A nuclear rotor with a frozen quasiparticle at spin 61/2: bounds from sums of squares

A rigid core with rotational constants a_k = 6, 1, 2 carries a fixed angular momentum j = (0, 0, 13/2). Its energy is Σ a_k (S_k − j_k)², less the constant 84.5. On the 62 states of S = 61/2, with [S_x, S_y] = iS_z,
H = 6 S_x² + S_y² + 2 S_z² − 26 S_z.
Bound the lowest eigenvalue E.

Bounds are rounded outwards (lower ones down, upper ones up). Gaps and percentages come from the printed numbers, unless stated otherwise.

A coherent state along the unit vector n has ⟨S_x²⟩ = 915 n_x² + 15.25, so ⟨H⟩ = 5490 n_x² + 915 n_y² + 1830 n_z² − 793 n_z + 137.25. At n = (0, √0.8151, 0.43), E ≤ 880.5. At the unrounded minimum the curvatures of ⟨H⟩/S are 48.73 and 300.0, so harmonic fluctuations would lower its 880.43 by (√300.0 − √48.73)²/4, to 853.70 (uncertified). With m the projection on the unrounded best n, the states m = 59/2 and 57/2 lie 174 and 343 above m = 61/2, and |⟨61/2|H|57/2⟩| ≈ 89.6. Mixing m ≥ 57/2 gives E ≤ 858.47, m ≥ 53/2 gives E ≤ 854.01, m ≥ 45/2 gives E ≤ 852.68 and m ≥ 29/2 gives E ≤ 852.56.

Berezin–Lieb. H is an integral over coherent-state projectors, which resolve the identity, of a function found by S_x → 31.5 n_x and S_x² → 31.5·32 n_x² − 15.75. So E is at least that function's minimum on the sphere. The function is 6048 n_x² + 1008 n_y² + 2016 n_z² − 819 n_z − 141.75. Adding −1008 (n² − 1) and completing squares, E ≥ −141.75 + 1008 − 409.5²/1008 ≥ 699.8.

Real squares. Adding −1 times the Casimir S_x² + S_y² + S_z² = 960.75 gives H − 960.75 = 5 S_x² + S_z² − 26 S_z. Completing each square, E ≥ 960.75 − 13² ≥ 791.7. Equality would need the sharp values S_x = 0 and S_z = 13, against ΔS_x ΔS_y ≥ |⟨S_z⟩|/2 = 6.5. Complex squares A†A, with A linear in the spin, could also use the commutators, but here the best of them give only 792.01.

Diagonalization gives E ≤ 852.554, which is about 27.9 below the best coherent state's 880.43. Gaps are shares of that 27.9. The harmonic estimate is too high by 4.1%. The best sums of squares of polynomials of degree d in the spin give these bounds, beside the (uncertified) moments of their dual solutions. Each row has its own certificate, which isn't printed.
d | operators | E ≥ | gap | ⟨S_x²⟩ | ⟨S_y²⟩ | ⟨S_z²⟩ | ⟨S_z⟩ | time
1 | 4 | 792.016 | 217% | 0.05 | 792.34 | 168.36 | 12.98 | 20 ms
2 | 9 | 850.737 | 6.5% | 5.36 | 736.67 | 218.72 | 13.67 | 70 ms
3 | 16 | 852.476 | 0.28% | 5.86 | 738.99 | 215.90 | 13.59 | 0.2 s
4 | 25 | 852.542 | 0.043% | 5.90 | 739.48 | 215.37 | 13.58 | 0.5 s
exact | – | 852.553 | – | 5.90 | 739.57 | 215.28 | 13.58 | –

For other spins, with the linear terms multiplied by S/30.5, the energy, that scale and each method's gap are below. The row S = 61/2 uses the figures above, and the others unrounded ones.
S | E ≤ | scale | Berezin–Lieb | real squares | d = 1 | d = 2
15/2 | 66.2 | 9.15 | 410% | 138% | 135% | 5.0%
15 | 228.3 | 14.5 | 523% | 200% | 199% | 11%
61/2 | 852.6 | 27.9 | 548% | 218% | 217% | 6.5%
61 | 3228.6 | 54.9 | 552% | 223% | 223% | 3.2%